A particle in a convex quadrilateral

The vertices are A(0, 0), B(5, 2), C(4, 5) and D(2, 5). Bound the lowest eigenvalue λ of the continuum −∇² with hard walls.

Bounds are rounded outwards (lower ones down, upper ones up), and mean energies are rounded up. Gaps and errors come from the printed bounds.

Each side has a linear function d that vanishes on it, and a point's distance from it is d/|∇d|.

side | function | length | value at (3, 3) | length/distance
AB | d₁ = 5y − 2x | √29 | 9 | 29/9
BC | d₂ = 17 − 3x − y | √10 | 5 | 2
CD | d₃ = 5 − y | 2 | 2 | 1
DA | d₄ = 5x − 2y | √29 | 9 | 29/9

The area is S = 13.5, the perimeter P = 15.9326, and the last column adds up to Q = 9.4444. As 11d₁ + 21d₂ + 17d₄ = 357, the inradius is R ≤ 357/(11√29 + 21√10 + 17√29) ≤ 1.644. With j = 2.4048255… the first zero of J₀, the classical inequalities for convex regions give:

name | inequality | bound
Hersch | λ ≥ (π/2R)² | 0.9129
Makai | λ ≥ (πP/4S)² | 0.8591
Faber–Krahn | λ ≥ πj²/S | 1.345
Pólya–Szegő | λ ≤ j²Q/2S | 2.023
Pólya | λ ≤ (πP/2S)² | 3.437

Next, |∇ψ|² = (∂yψ)² + (∂xψ)². The longest chords in these directions are (21/5)×(0, 1) (between D and (2, 4/5)) and (21/5)×(1, 0) (between B and (4/5, 2)). On a chord t×v, the squared derivative along v costs at least π²/t², so λ ≥ π²(25/441 + 25/441) ≥ 1.119.

Barta's bound is the infimum of −∇²φ/φ for a positive φ. With φ = d₁^0.9 d₂^0.9 d₃^0.4 d₄^0.9 that ratio is

2.61/d₁² + 0.9/d₂² + 0.24/d₃² + 2.61/d₄² − 1.62/(d₁d₂) + 3.6/(d₁d₃) + 32.4/(d₁d₄) − 0.72/(d₂d₃) + 21.06/(d₂d₄) − 1.44/(d₃d₄).

Exact Bernstein coefficients on 14 triangles show it to be at least 1.03. At (3.1, 3), where d = (8.8, 4.7, 2, 9.5), it is 1.036. This bound is below Faber–Krahn's.

Crouzeix–Raviart elements prove λ₂ ≥ 3.38, so Temple's bound is mean − variance/(3.38 − mean). The trial states are d₁d₂d₃d₄ times a polynomial. The mean energy and variance below belong to the polynomial that is best for Temple, and Rayleigh's upper bound has its own.

degree | terms | mean | variance | Temple | Rayleigh | gap/Rayleigh | time
0 | 1 | 2.038 | 3.08 | no bound | 2.038 | – | 4 ms
1 | 3 | 1.6501 | 0.213 | 1.526 | 1.641 | 7.0% | 5 ms
2 | 6 | 1.6454 | 0.0983 | 1.588 | 1.631 | 2.6% | 8 ms
4 | 15 | 1.7263 | 0.1817 | 1.6164 | 1.6259 | 0.58% | 10 ms
6 | 28 | 1.7012 | 0.1364 | 1.6199 | 1.6256 | 0.35% | 20 ms
8 | 45 | 1.6668 | 0.0777 | 1.6214 | 1.625417 | 0.25% | 30 ms

Lehmann–Goerisch with 466 quintic finite-element functions gives 1.625381 ≤ λ ≤ 1.625382. Measured from the latter, Temple's error at degree 8 is about 110 times Rayleigh's. At D, with 111.8°, ψ grows as r^1.61, but these polynomials as r².